17 free fermions in a floor plan of ten rectangles

· A B ·
· C D ·
E F G H
I J · ·

The lettered columns are 2, 1, 2 and 1 wide, and the rows, from the top, 2, 3, 1 and 2 high. Spinless fermions fill the lowest 17 levels λₙ of the continuum −∇² in their union, which has hard walls. Bound each level and the total energy. Which particle numbers close a shell?

Bounds, including those on the gaps between levels, are rounded outwards (lower ones down, upper ones up). Gaps and percentages come from the printed bounds.

With area 27, the Li–Yau bound on the sum is 2π×17²/27 ≥ 67.25. Cutting the region into rectangles, and freeing each side that isn't entirely wall, lowers every level. A rectangle's levels are π² times the sum of (half-waves/length)² along x and y:

piece | size | hard on | levels/π²
ABCD | 3×5 | left, right, top | (1/3)² + (1/10)² = 109/900; (1/3)² + (3/10)² = 181/900; (1/3)² + (1/2)² = 13/36; (2/3)² + (1/10)² = 409/900; (2/3)² + (3/10)² = 481/900; (1/3)² + (7/10)² = 541/900; (2/3)² + (1/2)² = 25/36; (1/3)² + (9/10)² = 829/900; (2/3)² + (7/10)² = 841/900; too high: 1 + (1/10)² = 101/100
EFIJ | 3×3 | left, bottom | (1/6)² + (1/6)² = 1/18; (1/6)² + (1/2)² = 5/18; (1/2)² + (1/6)² = 5/18; (1/2)² + (1/2)² = 1/2; (1/6)² + (5/6)² = 13/18; (5/6)² + (1/6)² = 13/18; too high: (1/2)² + (5/6)² = 17/18
GH | 3×1 | right, bottom | (1/6)² + (1/2)² = 5/18; (1/2)² + (1/2)² = 1/2; too high: (5/6)² + (1/2)² = 17/18

Hard partitions raise every level:

piece | size | levels/π²
ABCD | 3×5 | (1/3)² + (1/5)² = 34/225; (1/3)² + (2/5)² = 61/225; (1/3)² + (3/5)² = 106/225; (2/3)² + (1/5)² = 109/225; (2/3)² + (2/5)² = 136/225; (1/3)² + (4/5)² = 169/225; (2/3)² + (3/5)² = 181/225; 1 + (1/5)² = 26/25; (2/3)² + (4/5)² = 244/225; (1/3)² + 1 = 10/9; too high: 1 + (2/5)² = 29/25
EFIJ | 3×3 | (1/3)² + (1/3)² = 2/9; (1/3)² + (2/3)² = 5/9; (2/3)² + (1/3)² = 5/9; (2/3)² + (2/3)² = 8/9; (1/3)² + 1 = 10/9; 1 + (1/3)² = 10/9; too high: (2/3)² + 1 = 13/9
GH | 3×1 | (1/3)² + 1 = 10/9; too high: (2/3)² + 1 = 13/9

Crouzeix–Raviart levels μₙ on triangles of diameter at most h give 1/λₙ ≤ 1/μₙ + (0.1893h)² (Liu). This proves λ₂₁ ≥ 12.9, which lets the Lehmann–Goerisch method turn 20 piecewise polynomial Ritz functions into lower bounds. Level by level, there are four lower bounds and two upper ones:

n | ≥ cut | ≥ enclosing 6×8 box | ≥ Liu | ≥ Lehmann | ≤ Ritz | ≤ partitioned
1 | 0.54 | 0.42 | 1.35 | 1.35558 | 1.35559 | 1.50
2 | 1.19 | 0.89 | 2.01 | 2.02857 | 2.02858 | 2.20
3 | 1.98 | 1.25 | 2.24 | 2.25114 | 2.25115 | 2.68
4 | 2.74 | 1.66 | 3.44 | 3.47425 | 3.47426 | 4.65
5 | 2.74 | 1.71 | 4.47 | 4.52471 | 4.52473 | 4.79
6 | 2.74 | 2.48 | 4.84 | 4.90391 | 4.90394 | 5.49
7 | 3.56 | 2.62 | 5.32 | 5.38955 | 5.38957 | 5.49
8 | 4.48 | 2.74 | 5.42 | 5.47900 | 5.47902 | 5.97
9 | 4.93 | 3.08 | 5.72 | 5.78689 | 5.78691 | 7.42
10 | 4.93 | 3.56 | 6.64 | 6.73990 | 6.73993 | 7.94
11 | 5.27 | 3.85 | 7.64 | 7.76155 | 7.76173 | 8.78
12 | 5.93 | 4.12 | 8.15 | 8.29083 | 8.29095 | 10.27
13 | 6.85 | 4.54 | 8.91 | 9.07012 | 9.07039 | 10.71
14 | 7.12 | 4.93 | 9.83 | 10.01373 | 10.01395 | 10.97
15 | 7.12 | 4.95 | 10.23 | 10.44978 | 10.45030 | 10.97
16 | 9.09 | 5.00 | 10.41 | 10.63840 | 10.63937 | 10.97
17 | 9.22 | 5.77 | 10.59 | 10.81921 | 10.82039 | 10.97

Below, bracketing sums the cut and partitioned columns, and the finer Liu row and the last row sum theirs. The other rows are separate runs. Rows with a polynomial degree use Lehmann–Goerisch and Ritz, on meshes that are plain or graded towards the re-entrant corners. Liu's totals are compared with the last upper bound.

method | size | total ≥ | total ≤ | gap/upper | time
bracketing | 3 and 3 pieces | 80 | 122 | 34% | –
Liu, h = 0.75 | 442 edges | 88.13 | – | 19% | 40 ms
Liu, h = 0.19 | 7384 edges | 107.2 | – | 1.6% | 1.1 s
degree 2 | 131 functions | no bound, as Ritz value 20 is 13.45 | 114.2 | – | 10 ms
degree 3 | 313 functions | 106.7 | 109.6 | 2.6% | 30 ms
degree 3, graded | 619 functions | 107.4 | 109.4 | 1.8% | 50 ms
degree 5, graded | 2651 functions | 108.9771 | 108.9808 | 0.0034% | 0.2 s

With λ₁₈ ≥ 11.04509, the lower bounds' mean spacing is 0.570. The widest proved gaps follow three particles (at least 1.22, or 2.1 spacings), four particles (at least 1.05, or 1.8 spacings) and ten particles (at least 1.02, or 1.8 spacings). Even the narrowest, after seven particles, is at least 0.089, so all 17 levels are simple.